Lower bounds from spin-reflection positivity for an acyclic C₁₁H₁₃ radical in the Pariser–Parr–Pople model

The molecule is C₁₁H₁₃, with the SMILES [CH2]C(=C)C=C(C=C)C(=C)C=C. Its 11 carbons, numbered in that order, have one π orbital each, and the 10 bonds are 1–2–3, 4–5–6–7, 8–9, 10–11, 2–4, 5–8 and 8–10. The Hamiltonian is H = −t Σ hᵢⱼ + U Σ nᵢ↑nᵢ↓ + Σ Vᵢⱼ(nᵢ − 1)(nⱼ − 1), where hᵢⱼ = Σσ (c†ᵢσ cⱼσ + h.c.) hops along a bond. Here t = 2.4 eV and U = 11.26 eV. The geometry is idealized as flat, with bonds of 1.4 Å and 120° angles; 1–2–4–5, 2–4–5–8, 4–5–6–7, 4–5–8–9 and 5–8–10–11 are trans. The last sum has each pair of atoms once. At r Å apart, Vᵢⱼ is Ohno's form U/√(1 + (Ur/14.4)²) rounded to 0.01 eV, which at the shortest distances gives 7.59 eV at 1.40 Å, 5.25 eV at 2.425 Å and 4.68 eV at 2.80 Å.

E(M) is the lowest energy of this finite lattice model with 11 π electrons and Sᶻ = M, that is, with total spin at least M. We certify these energies and the spin gap.

Bounds are rounded outwards (lower ones down, upper ones up), unless marked ≈. Differences and percentages come from the printed numbers, and errors marked < are rounded up.

Atoms 1, 3, 4, 6, 8 and 11 form one sublattice, against five in the other, and we start from half the difference, M = 1/2. Exchange particles and holes for the down spins, with a sign on one sublattice. A state becomes a 462×462 matrix W, indexed by the occupations a of six up electrons and b of six down holes. H acts as L(W) = TW + WT + D∘W, where T is the spinless hopping, ∘ multiplies entries, and D(a, b) = ½Σᵢⱼ Vᵢⱼ(aᵢ − bᵢ)(aⱼ − bⱼ) with Vᵢᵢ = 11.26 eV. Moving one electron from atom 1 to 2 costs D = 11.26 − 7.59 = 3.67 eV. The matrix V has no eigenvalue below 1.76 eV, so the cross term −a·Vb is minus a Gram matrix.

Replacing a Hermitian W by |W| can't raise that term and changes no other, so some lowest state has W₀ ⪰ 0 (Lieb). If W ≻ 0 and L(W) ⪰ eW, then E(1/2) tr(W₀W) = tr(W₀L(W)) ≥ e tr(W₀W). This matrix form of Barta's bound needs only 462×462 factorizations for 213,444 amplitudes. The Hückel levels are ±5.2309, ±4.0699, ±3.1255, ±1.7103, ±0.9895 and 0 eV. W = 1 has L(W) = 2T, so the lowest six give e ≈ 2×(−15.1261) = −30.2522 eV. The best determinant found gives −19.84598 eV and a converged Lanczos vector −21.37091 eV. Errors below are measured from the latter, as shares of the correlation energy between the two, 1.52493 eV.

The matrix exp(−βT) is a projected spin-density-wave state, and multiplying its entries by exp(−gD), a Jastrow factor, keeps it positive (β and g are in 1/eV). With tr W² = 1 and δ = 10⁻⁷ added to the diagonal, the largest e and the Rayleigh quotient bracket E(1/2) (a dash is below −100):

β | g = 0 | g = 0.02 | g = 0.05 | g = 0.07 | g = 0.1
0.3 | [−29.3, −18.9] | [−23.7, −18.7] | [−23.2, −18.1] | [−23.5, −17.7] | [−24.0, −16.8]
0.5 | [–, −20.0] | [−66, −20.2] | [−24.5, −20.3] | [−22.24, −20.1] | [−22.9, −19.7]
0.7 | [–, −19.9] | [–, −20.3] | [−38, −20.75] | [−24.6, −20.82] | [−22.8, −20.68]
1.5 | [–, −19.4] | [–, −20.0] | [−66, −20.77] | [−46, −21.04] | [−34, −21.17]
3 | [–, −19.1] | [–, −19.9] | [−92, −20.67] | [−89, −20.97] | [−91, −21.15]
10 | [–, −19.1] | [–, −19.8] | [–, −20.64] | [–, −20.94] | [–, −21.13]

The best lower bound here, at β = 0.5 and g = 0.07, errs by 57%, and the best upper bound, at β = 1.5 and g = 0.1, by 13%. The latter state's own lower bound is worse than that of W = 1. Lanczos vectors grown from W = 1 needn't be positive, so δ is tuned for their lower bounds.

steps | least eigenvalue of W | δ | E(1/2) ≥ | error | E(1/2) ≤ | error
4 | −0.04 | 0.1 | −25.24 | 254% | −17.419 | 259%
8 | −0.01 | 0.1 | −22.72 | 88% | −20.739 | 41%
12 | −0.02 | 0.3 | −25.63 | 279% | −21.265 | 6.9%
16 | −0.004 | 0.03 | −26.34 | 326% | −21.359 | 0.78%
24 | −2×10⁻⁴ | 0.003 | −24.19 | 185% | −21.37065 | 0.017%
32 | −3×10⁻⁵ | 3×10⁻⁴ | −21.53 | 10% | −21.37091 | <0.0007%

After 106 Lanczos steps, W's eigenvalues begin 0.898, 0.247, 0.186, 0.175 and 0.137, and four of the 462 are below 10⁻⁷. With δ = 10⁻⁹ it proves −21.37092 ≤ E(1/2) ≤ −21.37091 eV, in 2.7 s. Other sectors go the same way.

M | size of W | free electrons | E(M) ≥ | E(M) ≤ | E(M) − E(M − 1)
1/2 | 462 | −30.2522 | −21.3710 | −21.3709 | –
3/2 | 330 | −28.2732 | −19.9548 | −19.9547 | [1.4161, 1.4163]
5/2 | 165 | −24.8526 | −17.5188 | −17.5186 | [2.4359, 2.4362]
7/2 | 55 | −18.6016 | −13.0644 | −13.0643 | [4.4542, 4.4545]
9/2 | 11 | −10.4618 | −7.1542 | −7.1541 | [5.9101, 5.9103]
11/2 | 1 | 0.0000 | 0.0000 | 0.0000 | [7.1541, 7.1542]

So the ground state is a doublet, and the lowest state of higher spin is 1.4161 to 1.4163 eV above it, against 1.9790 eV for free electrons.